A one-dimensional cluster ABC with contact forces

The real line holds one particle A of mass 9, one particle B of mass 3 and one particle C of mass 1. H = Σpᵢ²/2mᵢ + Σgᵢⱼδ(xᵢ − xⱼ) over three pairs (ħ = 1), where g(AB) = −1, g(AC) = 2 and g(BC) = −4. Is ABC stable, and where is the bottom E of its spectrum?

Decimal bounds, including those on the binding energy, are rounded outwards (lower ones down, upper ones up). Percentages come from the printed bounds.

A pair of reduced mass μ has the cusp exp(−κ|x|), with κ = −μg: κ(AB) = 1 × 9/4 = 9/4, κ(AC) = −2 × 9/10 = −9/5 and κ(BC) = 4 × 3/4 = 3. So AB is bound at −½ × 9/4 × 1 = −9/8 and BC is bound at −½ × 3 × 4 = −6.

Hall–Post: the internal kinetic energy is the sum of the pairs' relative ones with weights (mᵢ + mⱼ)/13, and each weight divides that pair's energy. Dropping the AC repulsion leaves E ≥ −(9/8)/(12/13) − 6/(4/13) = −663/32 ≥ −20.7188.

Barta: E is at least the least Hψ/ψ of any positive ψ. The product ψ of the three cusps cancels every δ, and decays in each gap at the rate a = Σκ of the pairs spanning it. With vᵢ = −∂ᵢ ln ψ/mᵢ, the three orderings up to reflection have
ordering | a | v | Hψ/ψ = −Σ½mv² | probability
ABC | 9/20, 6/5 | −1/20, −1/4, 6/5 | −9/800 − 3/32 − 18/25 = −33/40 | 35/46
ACB | 9/20, 21/4 | −1/20, −24/5, 7/4 | −9/800 − 288/25 − 147/32 = −129/8 | 4/23
BAC | 21/4, 6/5 | −7/4, 9/20, 6/5 | −147/32 − 729/800 − 18/25 = −249/40 | 3/46
The least value, in ACB, proves E ≥ −129/8 = −16.1250. The probabilities go as 1/Πa, and averaging gives E ≤ −3531/920 ≤ −3.8380.

The v need not be a gradient. Squaring ∂ᵢ + mᵢvᵢ proves E ≥ −max Σ½mv² whenever the separation speeds of two neighbours, before and after their exchange, add up to at least −2g: 2 for AB, −4 for AC and 8 for BC. The optimum rounds to this, with v reversed and negated in mirror images.
ordering | v | Σ½mv²
ABC | −0.19, −0.55, 3.36 | 6.261
ACB | 0, −3.07, 1.02 | 6.27305
BAC | −1.77, 0.59, 0 | 6.2658
In ACB, for instance, AC has −3.07 − 0.59 = −3.66 with CAB and CB has 4.09 + 3.91 = 8 with ABC. Hence E ≥ −6.27305.

For an upper bound, let the rate in a gap depend freely on the two groups that it separates: a = 0.01 for A–BC, 3 for B–AC and 3 for C–AB.
ordering | probability, rounded to sum to 1 | v | Σ½mv² | contacts Σga
ABC | 0.4992 | −1/900, −299/300, 3 | 5.990 | −0.01 − 12 = −12.01
ACB | 0.4992 | −1/900, −2.99, 1 | 5.970 | 0.02 − 12 = −11.98
BAC | 0.0016 | −1, 0, 3 | 6.000 | −3 + 6 = 3
The unrounded entries give E ≤ −5.9899, and sums of 3, 8 and 24 such functions give −5.9999, −5.9999 and −5.9999 (0.31 s).

Against E ≤ −6, the energy of separated fragments, relative gaps are 245% for Hall–Post, 169% for Barta and 4.5% for the unrounded v, whose bound is −6.2671 (8 ms). Dropping the AC repulsion lowers that to −7.331.

Thresholds are −6 for A + BC, −9/8 for C + AB and 0 for B + AC. The upper bound is not below the value for A + BC, so stability is left open, but the binding energy cannot exceed 0.2671.